What the relaxed density matrices get wrong

Example 1: Sc(CH₃)(CO)⁻ with its Sc–C6 bond stretched to 2.60 Å (doublet), in the valence orbitals of 6-31G

Sc(CH₃)(CO)⁻, linear at the metal, with its Sc–C6 bond stretched from 2.02 to 2.60 Å. Its nuclei are fixed at these points, in Å:
Sc 0 0.557 0
C2 0 2.777 0
H3 0.517 3.153 0.895
H4 0.517 3.153 −0.895
H5 −1.034 3.153 0
C6 0 −2.043 0
O 0 −3.193 0
We keep 21 electrons in 21 localized ROHF/6-31G valence orbitals of the doublet, freeze 24 core electrons and leave out everything beyond the span of the intrinsic atomic orbitals (built on a minimal ANO-RCC basis, with no 4p shell on Sc). Filled in Hartree–Fock: 1 = sd(Sc), 2 = σ(Sc–C2), 3 = σ(C2–H3), 4 = σ(C2–H4), 5 = σ(C2–H5), 6 = sp(C6), 7 = σ(C6–O), 8 = πx(C6–O), 9 = πz(C6–O), 10 = sp(O). Half filled: 11 = πx*(C6–O). Empty: 12 = d(Sc), 13 = dxz(Sc), 14 = dyz(Sc), 15 = dxy(Sc), 16 = σ*(Sc–C2), 17 = σ*(C2–H3), 18 = σ*(C2–H4), 19 = σ*(C2–H5), 20 = πz*(C6–O), 21 = σ*(C6–O).

H is the Hamiltonian in these orbitals, defined by its integrals rounded to doubles, and E₀ is its lowest doublet energy, in this finite basis and not the continuum. Energies are in millihartree, measured from the Hartree–Fock energy, rounded to −911.90951 hartree. Hartree–Fock means the solution that our iterations reach, which need not be the lowest. Bounds are proved, rounding errors included, and other numbers are only computed. The bounds are rounded outwards, and the windows between them come from the printed numbers. A solve can stop short of its optimum, usually by under 0.1 millihartree, so two solves of the same program can differ slightly.

A lower bound L comes from a semidefinite program that writes H − L as a sum of squares, plus terms that vanish at this electron number and spin. The P, Q and G conditions supply the squares O†O in which O is a sum of terms a_p a_q (P), of terms a†_p a†_q (Q), or of terms a†_p a_q and a constant (G). The T2′ condition supplies (C + u)†(C + u) + (C + v)(C + v)†, whose three-body parts cancel. Here C is a sum of cubic terms a†_p a_q a_r, and u and v are sums of single annihilators. The T1 condition supplies C†C + CC† with C a sum of terms a_p a_q a_r. We take the state with S_z = S, and call cubic terms doublet or quartet as they change S_z by ½ or 3/2. The quartet part of T2′ has no u or v, so it is plain T2. The dual program minimizes the energy over one- and two-electron density matrices that give the vanishing terms a zero mean and no allowed square a negative one. No real state need have these relaxed density matrices. A square's mean is a quadratic form in its coefficients, so each condition says that this form's matrix has no negative eigenvalue. To write it, we normal-order the terms with respect to Hartree–Fock, and count distinct products of spin-orbital operators as orthonormal.

An upper bound comes from a trial state, for which we try two or more choices of orbitals and starting point, suggested by a rough solve with the whole T2′ doublet, and keep the most promising. Apart from the bound, we compute the state's second-order perturbation correction, from a random sample of its terms if there are too many to sum. After the rough solve, each solve starts near the trial state's density matrices or from an earlier solution, so a relaxed value that hardly affects the lower bound can stay too close to the trial state's.

A selected-CI trial state of about 2 million determinants in localized orbitals gives E₀ ≤ −161.4, and second-order perturbation theory would lower its energy by 0.05. In the tables of lower bounds, each row adds its own conditions to P, Q and G. T2′ there means its doublet part. Some rows restrict the index triples pqr of C, but not u and v. Occupied means filled or half filled in Hartree–Fock. Before the bound comes the lowest eigenvalue of the added matrix at the relaxed density matrices of P, Q and G, in thousandths. A negative eigenvalue is a violation, and any above −0.05 is shown as 0.
conditions | T2′ triples | lowest eigenvalue | E₀ ≥ | window
(a) P, Q and G alone | 0 | – | −209.8 | 48.4
(b) T2 quartet | – | −15.2 | −192.9 | 31.5
(c) T2′ with q and r occupied | 2541 | −25.8 | −190.0 | 28.6
(d) T2′ in full | 9261 | −44.9 | −163.3 | 1.9

To see how each relaxation gets below the truth, we compare its density matrices with the trial state's, which are themselves only approximate. Write H as its Hartree–Fock energy plus the Fock operator and the repulsion, both normal-ordered with respect to Hartree–Fock. The class (pq|rs) holds the repulsion's terms that move one electron from q to p and another from s to r, and their adjoints, where f is a filled spin orbital and e an empty one. These are their means.
part of H | trial state | (a) | (b) | (c) | (d)
Fock operator | 230.5 | 380.6 | 358.6 | 364.6 | 243.8
(fe|fe), double excitations | −311.8 | −395.4 | −365.2 | −353.9 | −314.9
(fe|ef), exchange between a hole and a particle | 59.7 | 88.9 | 78.8 | 82.3 | 60.5
(ff|ee), attraction between a hole and a particle | −256.4 | −764.8 | −639.7 | −640.8 | −276.7
(ff|ff), scattering of two holes | 70.1 | 261.6 | 206.0 | 202.8 | 74.8
(ee|ee), scattering of two particles | 69.1 | 270.2 | 213.9 | 217.4 | 74.0
(ff|fe), a hole making a particle–hole pair | −12.8 | −19.1 | −17.3 | −19.9 | −13.4
(ee|fe), a particle making a particle–hole pair | −9.8 | −31.8 | −28.0 | −42.4 | −11.2
total, before rounding | −161.4 | −209.7 | −192.8 | −189.9 | −163.1

The Fock operator charges for moving electrons. These are the changes in occupation from Hartree–Fock, in thousandths, for some of the orbitals.
orbital | trial state | (a) | (b) | (c) | (d)
1 sd(Sc) | −46 | −117 | −117 | −126 | −56
2 σ(Sc–C2) | −23 | −50 | −46 | −45 | −25
3 σ(C2–H3) | −22 | −30 | −28 | −24 | −22
6 sp(C6) | −19 | −40 | −38 | −35 | −21
7 σ(C6–O) | −13 | −16 | −16 | −14 | −14
8 πx(C6–O) | −18 | −28 | −26 | −26 | −18
9 πz(C6–O) | −54 | −63 | −61 | −59 | −54
10 sp(O) | −3.8 | −5.7 | −5.5 | −4.7 | −4.0
11 πx*(C6–O) | −5 | −83 | −68 | −105 | −11
12 d(Sc) | 21 | 58 | 66 | 42 | 27
13 dxz(Sc) | 8 | 23 | 24 | 22 | 10
14 dyz(Sc) | 2 | 42 | 33 | 51 | 4
15 dxy(Sc) | 24 | 67 | 57 | 65 | 29
16 σ*(Sc–C2) | 41 | 60 | 56 | 69 | 43
17 σ*(C2–H3) | 22 | 29 | 28 | 30 | 23
20 πz*(C6–O) | 64 | 129 | 118 | 125 | 69
21 σ*(C6–O) | 20 | 24 | 24 | 25 | 20

Next we sort the amplitudes ⟨a†_a↑ a†_b↓ a_j↓ a_i↑⟩ of the double excitations by their size in the trial state. The entries are the sums of their squares, in thousandths.
size (leaving out those under 0.0003) | number | trial state | (a) | (b) | (c) | (d)
over 0.03 | 19 | 80.1 | 119 | 106 | 98.9 | 82.9
0.01 to 0.03 | 63 | 15.1 | 30.5 | 26.4 | 22.6 | 15.7
0.003 to 0.01 | 167 | 5.74 | 41.2 | 21.4 | 16.1 | 6.45
0.001 to 0.003 | 417 | 1.46 | 16.4 | 7.62 | 6.39 | 1.70
0.0003 to 0.001 | 746 | 0.27 | 8.4 | 3.6 | 2.5 | 0.36

Last, in each class, some of the single means that P, Q and G get most wrong. Each is of a†_p↑ a†_r↓ a_s↓ a_q↑, normal-ordered and in thousandths, and comes after its coefficient (pq|rs) in H.

Double excitations:
p,q,r,s | (pq|rs) | trial state | (a) | (b) | (c) | (d)
2,15,1,11: σ(Sc–C2), dxy(Sc), sd(Sc), πx*(C6–O) | 1 | −2.3 | −29.2 | −8.7 | −13.3 | −3.4
2,18,3,19: σ(Sc–C2), σ*(C2–H4), σ(C2–H3), σ*(C2–H5) | −12 | 6.7 | 34.3 | 19.9 | 12.9 | 7.1
4,19,2,17: σ(C2–H4), σ*(C2–H5), σ(Sc–C2), σ*(C2–H3) | −12 | 6.7 | 34.5 | 20.2 | 12.8 | 7.1
5,17,2,18: σ(C2–H5), σ*(C2–H3), σ(Sc–C2), σ*(C2–H4) | −12 | 6.7 | 34.4 | 20.1 | 12.9 | 7.1
6,20,6,20: sp(C6), πz*(C6–O), sp(C6), πz*(C6–O) | 72 | −63.8 | −90.9 | −82.7 | −85.4 | −65.3
11,12,1,11: πx*(C6–O), d(Sc), sd(Sc), πx*(C6–O) | −4 | 84.0 | 125.4 | 129.2 | 102.3 | 94.7
11,13,1,20: πx*(C6–O), dxz(Sc), sd(Sc), πz*(C6–O) | 1 | −5.4 | −41.1 | −32.7 | −20.4 | −10.0
11,15,6,16: πx*(C6–O), dxy(Sc), sp(C6), σ*(Sc–C2) | −25 | 30.5 | 72.9 | 55.1 | 57.5 | 31.1

Exchange between a hole and a particle:
p,q,r,s | (pq|rs) | trial state | (a) | (b) | (c) | (d)
11,15,12,1: πx*(C6–O), dxy(Sc), d(Sc), sd(Sc) | 2 | −6.2 | −12.8 | −12.9 | −10.5 | −6.7
11,15,16,6: πx*(C6–O), dxy(Sc), σ*(Sc–C2), sp(C6) | −25 | −2.6 | −10.9 | −7.1 | −12.2 | −2.7

Attraction between a hole and a particle:
p,q,r,s | (pq|rs) | trial state | (a) | (b) | (c) | (d)
1,1,11,11: sd(Sc), sd(Sc), πx*(C6–O), πx*(C6–O) | 184 | −0.4 | −19.8 | −13.0 | −12.9 | −0.8
11,11,11,11: πx*(C6–O), πx*(C6–O), πx*(C6–O), πx*(C6–O) | 321 | −8.9 | −33.9 | −36.3 | −38.6 | −12.4
11,11,20,20: πx*(C6–O), πx*(C6–O), πz*(C6–O), πz*(C6–O) | 374 | −0.8 | −21.7 | −19.0 | −19.5 | −2.7
12,12,1,1: d(Sc), d(Sc), sd(Sc), sd(Sc) | 325 | −11.9 | −33.1 | −35.1 | −26.0 | −15.3

Scattering of two holes:
p,q,r,s | (pq|rs) | trial state | (a) | (b) | (c) | (d)
6,6,2,2: sp(C6), sp(C6), σ(Sc–C2), σ(Sc–C2) | 151 | 0.2 | 14.4 | 9.1 | 8.7 | 0.4
11,11,1,1: πx*(C6–O), πx*(C6–O), sd(Sc), sd(Sc) | 184 | 11.2 | 42.5 | 47.9 | 30.7 | 15.0
11,11,2,2: πx*(C6–O), πx*(C6–O), σ(Sc–C2), σ(Sc–C2) | 145 | 0.8 | 18.8 | 12.0 | 18.9 | 2.5

Scattering of two particles:
p,q,r,s | (pq|rs) | trial state | (a) | (b) | (c) | (d)
12,12,11,11: d(Sc), d(Sc), πx*(C6–O), πx*(C6–O) | 212 | 8.0 | 23.3 | 24.7 | 17.8 | 10.4
16,16,11,11: σ*(Sc–C2), σ*(Sc–C2), πx*(C6–O), πx*(C6–O) | 223 | 1.1 | 15.5 | 10.4 | 4.4 | 1.3

A hole making a particle–hole pair:
p,q,r,s | (pq|rs) | trial state | (a) | (b) | (c) | (d)
1,11,1,11: sd(Sc), πx*(C6–O), sd(Sc), πx*(C6–O) | 12 | −0.2 | −19.3 | −15.9 | −23.0 | −1.6
6,11,1,11: sp(C6), πx*(C6–O), sd(Sc), πx*(C6–O) | 9 | 0.0 | −13.7 | −6.1 | −4.9 | 0.1
8,11,9,20: πx(C6–O), πx*(C6–O), πz(C6–O), πz*(C6–O) | 89 | −3.8 | −16.3 | −13.2 | −17.5 | −4.3
11,11,1,16: πx*(C6–O), πx*(C6–O), sd(Sc), σ*(Sc–C2) | −11 | −5.7 | −21.6 | −15.3 | −16.2 | −6.3

A particle making a particle–hole pair:
p,q,r,s | (pq|rs) | trial state | (a) | (b) | (c) | (d)
15,15,1,16: dxy(Sc), dxy(Sc), sd(Sc), σ*(Sc–C2) | −93 | 6.1 | 15.3 | 11.4 | 14.3 | 6.5
20,20,6,16: πz*(C6–O), πz*(C6–O), sp(C6), σ*(Sc–C2) | −71 | 1.3 | 9.8 | 7.7 | 10.3 | 1.6

With P, Q and G alone, 18 of the 25 errors here that have a nonzero coefficient lower the energy. Over whole classes, that relaxation's errors are 150.1 in the Fock operator, −83.6 in the double excitations, 29.2 in the exchange, −508.4 + 191.5 + 201.1 = −115.8 in the attraction and scattering together, and −6.3 − 22.0 = −28.3 in the last two classes.

Example 2: Br···H···CH₃ with H1 1.80 Å from Br and 1.20 Å from C (doublet), in 3-21G

The definitions and methods carry over from above, with every symbol now referring to this example.

The reacting complex Br···H···CH₃, with H1 1.80 Å from Br and 1.20 Å from C, in a straight line. Its nuclei are fixed at these points, in Å:
H1 0 1.136 0
Br 0 −0.664 0
C 0 2.336 0
H4 0.51 2.697 −0.884
H5 0.51 2.697 0.884
H6 −1.02 2.697 0
We keep 15 electrons in 24 localized ROHF/3-21G orbitals of the doublet, and freeze 30 core electrons. Filled in Hartree–Fock: 1 = σ(H1–C), 2 = s(Br), 3 = px(Br), 4 = pz(Br), 5 = σ(C–H4), 6 = σ(C–H5), 7 = σ(C–H6). Half filled: 8 = py(Br) − sp(C). Empty: 9 = σ*(H1–C), 10 = σ*(C–H4), 11 = σ*(C–H5), 12 = σ*(C–H6). Outer (empty, and beyond the valence shells): 13 = s on H1; 14–17 = s, px, py, pz on Br; 18–21 = s, px, py, pz on C; 22 = s on H4; 23 = s on H5; 24 = s on H6.

Energies are in millihartree, measured from the Hartree–Fock energy, rounded to −2599.98024 hartree.

A selected-CI trial state of about 1.8 million determinants in localized orbitals gives E₀ ≤ −155.4, and second-order perturbation theory would lower its energy by 0.18. Occupied means filled or half filled in Hartree–Fock, and outer orbitals are the empty ones beyond the valence shells.
conditions | T2′ triples | lowest eigenvalue | E₀ ≥ | window
(a) P, Q and G alone | 0 | – | −195.0 | 39.6
(b) T1 | – | −8.9 | −182.1 | 26.7
(c) T2 quartet | – | −8.5 | −181.9 | 26.5
(d) T2′ with at most one outer index | 6912 | −23.4 | −161.2 | 5.8
(e) T2′ in full | 13824 | −26.2 | −156.4 | 1.0

part of H | trial state | (a) | (b) | (c) | (d) | (e)
Fock operator | 193.0 | 269.8 | 243.2 | 254.8 | 210.2 | 196.9
(fe|fe), double excitations | −301.6 | −378.8 | −355.2 | −353.9 | −313.6 | −303.8
(fe|ef), exchange between a hole and a particle | 43.8 | 61.0 | 55.0 | 54.9 | 46.9 | 44.1
(ff|ee), attraction between a hole and a particle | −174.1 | −453.8 | −367.0 | −379.6 | −207.8 | −178.4
(ff|ff), scattering of two holes | 43.1 | 157.6 | 129.6 | 124.3 | 53.8 | 44.1
(ee|ee), scattering of two particles | 46.4 | 162.2 | 122.9 | 129.0 | 58.0 | 47.3
(ff|fe), a hole making a particle–hole pair | 0.3 | −5.0 | −5.3 | −3.2 | −1.2 | 0.0
(ee|fe), a particle making a particle–hole pair | −6.4 | −8.0 | −5.2 | −8.1 | −7.6 | −6.6
total, before rounding | −155.5 | −194.9 | −181.9 | −181.8 | −161.2 | −156.3

These are the changes in occupation from Hartree–Fock, in thousandths, for some of the orbitals.
orbital | trial state | (a) | (b) | (c) | (d) | (e)
1 σ(H1–C) | −36 | −43 | −41 | −42 | −38 | −37
2 s(Br) | −9 | −11 | −10 | −11 | −8 | −9
3 px(Br) | −8 | −35 | −23 | −29 | −13 | −8
5 σ(C–H4) | −28 | −35 | −33 | −34 | −29 | −29
8 py(Br) − sp(C) | 2 | 39 | 19 | 32 | 4 | 2
9 σ*(H1–C) | 30 | 37 | 35 | 36 | 32 | 30
10 σ*(C–H4) | 21 | 29 | 25 | 27 | 22 | 22
13 outer s(H1) | 3.1 | 4.3 | 4.2 | 4.1 | 3.8 | 3.2
14 outer s(Br) | 5.4 | 8.7 | 7.2 | 8.0 | 6.3 | 5.5
15 outer px(Br) | 7.2 | 9.2 | 8.4 | 8.8 | 7.9 | 7.3
18 outer s(C) | 1.2 | 1.5 | 1.6 | 1.4 | 1.4 | 1.2
19 outer px(C) | 4.3 | 6.1 | 6.3 | 6.0 | 5.0 | 4.5

Next we sort the amplitudes ⟨a†_a↑ a†_b↓ a_j↓ a_i↑⟩ of the double excitations by their size in the trial state.
size (leaving out those under 0.0003) | number | trial state | (a) | (b) | (c) | (d) | (e)
over 0.03 | 7 | 32.1 | 46.2 | 38.8 | 38.7 | 32.6 | 32.3
0.01 to 0.03 | 62 | 16.2 | 24.8 | 21.8 | 23.9 | 18.0 | 16.4
0.003 to 0.01 | 377 | 12.3 | 41.5 | 25.2 | 26.0 | 14.1 | 12.6
0.001 to 0.003 | 933 | 2.98 | 13.8 | 8.13 | 8.44 | 3.72 | 3.12
0.0003 to 0.001 | 1717 | 0.59 | 4.9 | 2.5 | 2.4 | 0.78 | 0.63

Last, in each class, some of the single means that P, Q and G get most wrong.

Double excitations:
p,q,r,s | (pq|rs) | trial state | (a) | (b) | (c) | (d) | (e)
1,9,1,9: σ(H1–C), σ*(H1–C), σ(H1–C), σ*(H1–C) | 143 | −78.4 | −96.4 | −87.7 | −87.7 | −79.5 | −78.6
1,12,5,11: σ(H1–C), σ*(C–H6), σ(C–H4), σ*(C–H5) | −9 | 5.0 | 25.4 | 12.6 | 14.3 | 5.6 | 5.2
5,12,6,9: σ(C–H4), σ*(C–H6), σ(C–H5), σ*(H1–C) | 10 | −5.6 | −28.2 | −14.3 | −15.4 | −6.6 | −5.9
7,9,6,10: σ(C–H6), σ*(H1–C), σ(C–H5), σ*(C–H4) | 10 | −5.3 | −28.4 | −14.5 | −16.3 | −6.3 | −5.6
7,12,7,12: σ(C–H6), σ*(C–H6), σ(C–H6), σ*(C–H6) | 156 | −81.7 | −99.6 | −89.4 | −90.3 | −82.5 | −82.0

Exchange between a hole and a particle:
p,q,r,s | (pq|rs) | trial state | (a) | (b) | (c) | (d) | (e)
1,9,8,2: σ(H1–C), σ*(H1–C), [py(Br) − sp(C)], s(Br) | 16 | 1.5 | 2.9 | 2.4 | 2.3 | 1.7 | 1.5
3,9,8,3: px(Br), σ*(H1–C), [py(Br) − sp(C)], px(Br) | −6 | 0.1 | 2.0 | 0.8 | 1.3 | 0.2 | 0.1
8,9,19,3: [py(Br) − sp(C)], σ*(H1–C), outer px(C), px(Br) | 3 | 0.5 | 1.9 | 1.6 | 1.4 | 0.6 | 0.5

Attraction between a hole and a particle:
p,q,r,s | (pq|rs) | trial state | (a) | (b) | (c) | (d) | (e)
1,1,8,8: σ(H1–C), σ(H1–C), [py(Br) − sp(C)], [py(Br) − sp(C)] | 320 | −1.1 | −6.4 | −4.8 | −7.3 | −2.0 | −1.1
7,7,8,8: σ(C–H6), σ(C–H6), [py(Br) − sp(C)], [py(Br) − sp(C)] | 212 | −0.8 | −8.3 | −6.4 | −7.3 | −1.3 | −0.8
9,9,6,6: σ*(H1–C), σ*(H1–C), σ(C–H5), σ(C–H5) | 399 | −1.1 | −7.2 | −5.1 | −5.7 | −1.4 | −1.2

Scattering of two holes:
p,q,r,s | (pq|rs) | trial state | (a) | (b) | (c) | (d) | (e)
6,6,3,3: σ(C–H5), σ(C–H5), px(Br), px(Br) | 156 | 0.1 | 6.3 | 3.2 | 4.2 | 0.6 | 0.1
6,6,4,4: σ(C–H5), σ(C–H5), pz(Br), pz(Br) | 157 | 0.1 | 6.9 | 3.6 | 4.2 | 0.5 | 0.1
7,7,3,3: σ(C–H6), σ(C–H6), px(Br), px(Br) | 157 | 0.1 | 7.2 | 3.7 | 4.2 | 0.5 | 0.1
7,7,4,4: σ(C–H6), σ(C–H6), pz(Br), pz(Br) | 156 | 0.1 | 6.0 | 3.1 | 4.2 | 0.6 | 0.1

Scattering of two particles:
p,q,r,s | (pq|rs) | trial state | (a) | (b) | (c) | (d) | (e)
9,9,9,9: σ*(H1–C), σ*(H1–C), σ*(H1–C), σ*(H1–C) | 613 | 7.4 | 11.8 | 9.7 | 9.6 | 7.7 | 7.4
10,10,9,9: σ*(C–H4), σ*(C–H4), σ*(H1–C), σ*(H1–C) | 403 | 0.6 | 5.1 | 2.2 | 2.9 | 0.7 | 0.6
11,11,8,8: σ*(C–H5), σ*(C–H5), [py(Br) − sp(C)], [py(Br) − sp(C)] | 210 | 0.7 | 6.4 | 5.3 | 7.1 | 1.0 | 0.8
11,11,11,11: σ*(C–H5), σ*(C–H5), σ*(C–H5), σ*(C–H5) | 632 | 7.4 | 11.7 | 9.3 | 9.5 | 7.7 | 7.4

A hole making a particle–hole pair:
p,q,r,s | (pq|rs) | trial state | (a) | (b) | (c) | (d) | (e)
1,8,1,9: σ(H1–C), [py(Br) − sp(C)], σ(H1–C), σ*(H1–C) | 25 | 2.1 | 3.7 | 2.8 | 2.9 | 2.2 | 2.1
2,15,2,3: s(Br), outer px(Br), s(Br), px(Br) | −43 | 0.1 | 2.3 | 0.8 | 1.4 | 0.2 | 0.1
3,9,2,3: px(Br), σ*(H1–C), s(Br), px(Br) | −11 | 0.0 | 1.9 | 0.3 | 1.3 | 0.1 | 0.1
8,12,1,3: [py(Br) − sp(C)], σ*(C–H6), σ(H1–C), px(Br) | 1 | 0.0 | 1.5 | 0.1 | 0.1 | 0.0 | 0.0

A particle making a particle–hole pair:
p,q,r,s | (pq|rs) | trial state | (a) | (b) | (c) | (d) | (e)
4,17,8,16: pz(Br), outer pz(Br), [py(Br) − sp(C)], outer py(Br) | 43 | −0.5 | −3.1 | −1.7 | −2.6 | −0.7 | −0.5
8,9,8,9: [py(Br) − sp(C)], σ*(H1–C), [py(Br) − sp(C)], σ*(H1–C) | 44 | 0.8 | −2.8 | 0.1 | −1.3 | 0.7 | 0.7
8,16,8,16: [py(Br) − sp(C)], outer py(Br), [py(Br) − sp(C)], outer py(Br) | 56 | −0.4 | −2.8 | −1.5 | −2.0 | −0.7 | −0.5

With P, Q and G alone, 14 of the 26 errors here that have a nonzero coefficient lower the energy. Over whole classes, that relaxation's errors are 76.8 in the Fock operator, −77.2 in the double excitations, 17.2 in the exchange, −279.7 + 114.5 + 115.8 = −49.4 in the attraction and scattering together, and −5.3 − 1.6 = −6.9 in the last two classes.

Example 3: VCl₄⁻ with its V–Cl5 bond stretched to 2.65 Å (triplet), in the valence orbitals of 6-31G

The definitions and methods carry over from above, with every symbol now referring to this example.

VCl₄⁻, tetrahedral at the metal, with its V–Cl5 bond stretched from 2.27 to 2.65 Å. Its nuclei are fixed at these points, in Å:
V 0 0.071 0
Cl2 1.07 0.828 1.853
Cl3 −2.14 0.828 0
Cl4 1.07 0.828 −1.853
Cl5 0 −2.579 0
We keep 34 electrons in 22 localized ROHF/6-31G valence orbitals of the triplet, freeze 58 core electrons and leave out everything beyond the span of the intrinsic atomic orbitals (built on a minimal ANO-RCC basis, with no 4p shell on V). Filled in Hartree–Fock: 1 = σ(V–Cl2), 2 = σ(V–Cl3), 3 = σ(V–Cl4), 4 = sp(Cl2), 5 = p(Cl2), 6 = p′(Cl2), 7 = sp(Cl3), 8 = p(Cl3), 9 = pz(Cl3), 10 = sp(Cl4), 11 = p(Cl4), 12 = p′(Cl4), 13 = s(Cl5), 14 = py(Cl5), 15 = px(Cl5), 16 = pz(Cl5). Half filled: 17 = d(V), 18 = d′(V). Empty: 19 = d′′(V), 20 = d′′′(V), 21 = d′′′′(V), 22 = s(V).

H is the Hamiltonian in these orbitals, defined by its integrals rounded to doubles, and E₀ is its lowest triplet energy, in this finite basis and not the continuum. Energies are in millihartree, measured from the Hartree–Fock energy, rounded to −2781.03610 hartree.

A selected-CI trial state of about 1.2 million determinants in natural orbitals gives E₀ ≤ −36.2, and second-order perturbation theory would lower its energy by 0.01. Occupied means filled or half filled in Hartree–Fock.
conditions | T2′ triples | lowest eigenvalue | E₀ ≥ | window
(a) P, Q and G alone | 0 | – | −44.4 | 8.2
(b) T1 | – | −7.9 | −42.2 | 6.0
(c) T2 quartet | – | −7.2 | −42.5 | 6.3
(d) T2′ with p occupied | 8712 | −7.4 | −40.1 | 3.9
(e) T2′ in full | 10648 | −16.9 | −36.7 | 0.5

part of H | trial state | (a) | (b) | (c) | (d) | (e)
Fock operator | 59.7 | 100.8 | 88.5 | 95.5 | 95.5 | 62.8
(fe|fe), double excitations | −64.7 | −79.3 | −75.8 | −76.0 | −71.0 | −65.6
(fe|ef), exchange between a hole and a particle | 16.0 | 21.4 | 19.2 | 19.8 | 19.4 | 16.3
(ff|ee), attraction between a hole and a particle | −64.5 | −206.0 | −160.0 | −179.1 | −159.3 | −70.9
(ff|ff), scattering of two holes | 16.1 | 59.8 | 45.2 | 50.7 | 43.0 | 17.9
(ee|ee), scattering of two particles | 27.6 | 84.2 | 64.4 | 70.8 | 59.3 | 29.4
(ff|fe), a hole making a particle–hole pair | 0.2 | 6.2 | 4.1 | 4.5 | 2.1 | 0.1
(ee|fe), a particle making a particle–hole pair | −26.6 | −31.4 | −27.6 | −28.6 | −29.0 | −26.7
total, before rounding | −36.3 | −44.4 | −42.0 | −42.5 | −40.0 | −36.7

These are the changes in occupation from Hartree–Fock, in thousandths, for some of the orbitals.
orbital | trial state | (a) | (b) | (c) | (d) | (e)
1 σ(V–Cl2) | −14 | −17 | −16 | −16 | −16 | −14
4 sp(Cl2) | −3.5 | −4.2 | −4.0 | −4.2 | −4.1 | −3.6
5 p(Cl2) | −4.5 | −6.4 | −5.9 | −6.0 | −5.8 | −4.7
6 p′(Cl2) | −5.0 | −6.8 | −6.4 | −6.6 | −6.2 | −5.2
13 s(Cl5) | −0.4 | −0.5 | −0.5 | −0.5 | −0.5 | −0.4
14 py(Cl5) | −14 | −18 | −16 | −17 | −16 | −14
15 px(Cl5) | −1.5 | −2.3 | −2.2 | −2.2 | −2.0 | −1.6
17 d(V) | 2 | −14 | −9 | −11 | −14 | 1
19 d′′(V) | 25 | 45 | 37 | 41 | 45 | 26
20 d′′′(V) | 30 | 44 | 39 | 41 | 43 | 31
22 s(V) | 9 | 22 | 20 | 21 | 15 | 9

Next we sort the amplitudes ⟨a†_a↑ a†_b↓ a_j↓ a_i↑⟩ of the double excitations by their size in the trial state.
size (leaving out those under 0.0003) | number | trial state | (a) | (b) | (c) | (d) | (e)
over 0.03 | 1 | 1.13 | 1.69 | 1.55 | 1.58 | 1.43 | 1.17
0.01 to 0.03 | 48 | 9.58 | 14.3 | 13.0 | 13.4 | 10.8 | 9.75
0.003 to 0.01 | 411 | 11.8 | 19.0 | 16.7 | 17.0 | 14.4 | 12.1
0.001 to 0.003 | 1113 | 3.67 | 8.04 | 6.48 | 6.03 | 4.84 | 3.84
0.0003 to 0.001 | 1541 | 0.61 | 2.9 | 1.9 | 1.7 | 0.98 | 0.66

Last, in each class, some of the single means that P, Q and G get most wrong.

Double excitations:
p,q,r,s | (pq|rs) | trial state | (a) | (b) | (c) | (d) | (e)
14,19,14,19: py(Cl5), d′′(V), py(Cl5), d′′(V) | 32 | −33.6 | −41.1 | −39.4 | −39.7 | −37.9 | −34.3
17,22,8,22: d(V), s(V), p(Cl3), s(V) | 0 | 0.5 | 10.0 | 5.3 | 3.5 | 3.5 | 0.8
18,22,11,22: d′(V), s(V), p(Cl4), s(V) | 0 | 0.5 | 8.8 | 5.0 | 2.9 | 3.0 | 0.7
18,22,14,21: d′(V), s(V), py(Cl5), d′′′′(V) | 1 | −1.7 | −10.3 | −8.4 | −6.1 | −5.0 | −2.1
21,17,21,8: d′′′′(V), d(V), d′′′′(V), p(Cl3) | −2 | 5.3 | 13.3 | 6.7 | 7.5 | 7.8 | 5.7

Exchange between a hole and a particle:
p,q,r,s | (pq|rs) | trial state | (a) | (b) | (c) | (d) | (e)
2,20,17,8: σ(V–Cl3), d′′′(V), d(V), p(Cl3) | 12 | 2.3 | 3.1 | 2.8 | 2.8 | 2.6 | 2.3
20,2,9,18: d′′′(V), σ(V–Cl3), pz(Cl3), d′(V) | −12 | −2.0 | −2.8 | −2.5 | −2.6 | −2.3 | −2.1

Attraction between a hole and a particle:
p,q,r,s | (pq|rs) | trial state | (a) | (b) | (c) | (d) | (e)
17,17,21,21: d(V), d(V), d′′′′(V), d′′′′(V) | 656 | −0.2 | −6.9 | −5.2 | −5.3 | −4.4 | −0.4
18,18,20,20: d′(V), d′(V), d′′′(V), d′′′(V) | 656 | −0.2 | −6.9 | −5.1 | −5.3 | −4.4 | −0.4

Scattering of two holes:
p,q,r,s | (pq|rs) | trial state | (a) | (b) | (c) | (d) | (e)
17,17,1,1: d(V), d(V), σ(V–Cl2), σ(V–Cl2) | 319 | 0.4 | 3.3 | 2.7 | 3.0 | 2.1 | 0.5
17,17,14,14: d(V), d(V), py(Cl5), py(Cl5) | 233 | 0.5 | 3.4 | 3.0 | 3.3 | 2.5 | 0.6
18,18,2,2: d′(V), d′(V), σ(V–Cl3), σ(V–Cl3) | 319 | 0.4 | 3.3 | 2.7 | 3.1 | 2.1 | 0.5

Scattering of two particles:
p,q,r,s | (pq|rs) | trial state | (a) | (b) | (c) | (d) | (e)
22,22,19,19: s(V), s(V), d′′(V), d′′(V) | 286 | 0.5 | 6.0 | 5.8 | 5.6 | 4.1 | 0.8
22,22,21,21: s(V), s(V), d′′′′(V), d′′′′(V) | 288 | 0.8 | 6.9 | 6.5 | 6.2 | 4.4 | 1.0

A hole making a particle–hole pair:
p,q,r,s | (pq|rs) | trial state | (a) | (b) | (c) | (d) | (e)
17,17,19,14: d(V), d(V), d′′(V), py(Cl5) | −86 | −0.2 | −2.1 | −1.6 | −1.7 | −1.2 | −0.2
18,18,20,2: d′(V), d′(V), d′′′(V), σ(V–Cl3) | −88 | −0.2 | −2.0 | −1.4 | −1.5 | −1.0 | −0.2

A particle making a particle–hole pair:
p,q,r,s | (pq|rs) | trial state | (a) | (b) | (c) | (d) | (e)
19,19,19,14: d′′(V), d′′(V), d′′(V), py(Cl5) | −76 | 3.5 | 5.6 | 4.8 | 5.0 | 4.5 | 3.5
22,22,14,19: s(V), s(V), py(Cl5), d′′(V) | −21 | 0.2 | 2.0 | 1.7 | 1.8 | 1.5 | 0.2

With P, Q and G alone, 7 of the 16 errors here that have a nonzero coefficient lower the energy. Over whole classes, that relaxation's errors are 41.1 in the Fock operator, −14.6 in the double excitations, 5.4 in the exchange, −141.5 + 43.7 + 56.6 = −41.2 in the attraction and scattering together, and 6.0 − 4.8 = 1.2 in the last two classes.